Is there a gap in a four-state chain with the moves 02 ↔ 11 ↔ 20 and 23 ↔ 32?

Each site of an infinite chain has the states |0⟩, |1⟩, |2⟩, |3⟩, and H = Σhᵢ, where hᵢ acts on 2 consecutive sites as P₁ + P₂ + P₃, with orthogonal projectors on
P₁: 2|02⟩ − 3|11⟩ − |20⟩
P₂: |23⟩ − 3|32⟩
P₃: |31⟩
Bound Δ, the infimum of the positive spectrum over all finite defects and domain walls between zero-energy states.

All bounds are rounded outwards (lower ones down, upper ones up). The percentage width comes from the printed bounds, as does the percentage after “at least”, which is rounded down.

The moves conserve the counts N(1) + 2N(2) and N(3). Up to period 3, the repeating patterns on which no term acts are 0, 2, 3, 01, 03, 12, 001, 003, 013, 033 and 122.

Upper bounds. H maps a finite defect in such patterns only to other shapes and positions of it, and any positive level among these is at least Δ (z is the Bloch phase per step, tried at ±1). A search of hundreds of defects for low levels gave these examples:
- …000 2 000… and …000 11 000… form a closed class, which travels in steps of 1. On it 14H = [[5−2z−2z⁻¹,−6+3z⁻¹], [−6+3z,9]]. At z = 1 there is 1 zero mode, and the next level is 5/7.
- …000 1231 000… and …000 1321 000… form a closed class, which stays in place. On it 10H = [[11,−3], [−3,9]]. Here the lowest level is (10 − √10)/10 ≤ 0.6838.
- …222 3 222… only hops, in steps of 1. On it 10H = 10 − 3z − 3z⁻¹. At z = 1 this is 2/5.
- …0303 2 333… reaches more than 1000 shapes. Keeping 3, 10, 40, 200, 1000 of them, always adding the narrowest neighbour (widths up to 2, 4, 16, 80, 400), and minimizing ⟨H²⟩/⟨H⟩, which ignores zero modes, gives Δ ≤ 0.762, 0.117, 0.0965, 0.09382, 0.093679.

On 3 sites, h₁+h₂ splits the strings on which it acts into connected classes:
002 011 020 110 200 (and 1 more with this spectrum): [[4,−6,−2,0,0], [−6,9,3,0,0], [−2,3,5,−6,−2], [0,0,−6,9,3], [0,0,−2,3,1]]/14, eigenvalues 0 (×3), 6/7, 8/7
021 102 111 120 201: [[4,0,−6,0,−2], [0,4,−6,−2,0], [−6,−6,18,3,3], [0,−2,3,1,0], [−2,0,3,0,1]]/14, eigenvalues 0 (×3), 5/14, 23/14
023 032 113 203: [[27,−21,−30,−10], [−21,63,0,0], [−30,0,45,15], [−10,0,15,5]]/70, characteristic polynomial x²(35x² − 70x + 34), eigenvalues 0 (×2), (35 − √35)/35, (35 + √35)/35
031 (and 5 more with this spectrum): 1
123 132: [[1,−3], [−3,9]]/10, eigenvalues 0, 1
223 232 322 (and 1 more with this spectrum): [[1,−3,0], [−3,10,−3], [0,−3,9]]/10, eigenvalues 0, 7/10, 13/10
230 302 311 320: [[7,0,0,−21], [0,20,−30,−10], [0,−30,115,15], [−21,−10,15,68]]/70, characteristic polynomial x(x − 1)(140x² − 280x + 41), eigenvalues 0, (70 − 3√385)/70, 1, (70 + 3√385)/70
231 321: [[11,−3], [−3,9]]/10, characteristic polynomial 10x² − 20x + 9, eigenvalues (10 − √10)/10, (10 + √10)/10

Lower bounds. Let εₘ be the least nonzero level of m consecutive terms with open ends. Terms more than 1 apart commute, so their products are ≥ 0, and ‖h‖ ≤ 1. Squaring the block and adding its translates, as Knabe did, then gives Δ ≥ (mεₘ − 1)/(m − 1), which no length below makes positive. More flexibly, a semidefinite program makes Σᵢⱼhᵢhⱼ/(m − |i − j|) − γΣhᵢ/m + Y⊗1 − 1⊗Y ≥ 0 on the block, where Y acts on the excited states of m − 1 terms, within each class of strings that they connect. Over all translates Y cancels and only distant products are missing, so H² ≥ γH and Δ ≥ γ.
m | largest matrix | εₘ ≥ | in the class of | unknowns in Y | γ | seconds
2 | 5 | 0.1590 | 230 | 3 | fails (≈ −0.29) | 0.02
3 | 15 | 0.1285 | 2230 | 34 | 0.0542 | 0.1
4 | 29 | 0.1153 | 22230 | 305 | 0.09319 | 0.6
5 | 87 | 0.1088 | 222230 | 2608 | 0.093580 | 6
6 | 181 | 0.1038 | 2223030 | – | not run | 0.9

What mattered at m = 4. Each version of that inequality is limited by a worst block state (uncertified), whose products at distance 0, 1, … add up to about the best γ, in units of its energy. With Y = 0 it has 11, 36, 39, 14% of its energy on successive terms, whereas Y forces equal shares.
version | % of its energy in the leading parts of h | products by distance | γ
Y = 0 | P₁: 47, P₃: 44, P₂: 9 | 1.000, −1.183, 0.007, 0.0001 | none
no products beyond distance 1 | P₁: 77, P₃: 20, P₂: 3 | 1.000, −1.100 | none
full | P₁: 49, P₃: 40, P₂: 11 | 1.0000, −0.9107, 0.0038, 0.0001 | 0.09319

So 0.093580 ≤ Δ ≤ 0.093679, a width of 0.11% of the upper bound. The level ε₆ exceeds Δ by at least 10%.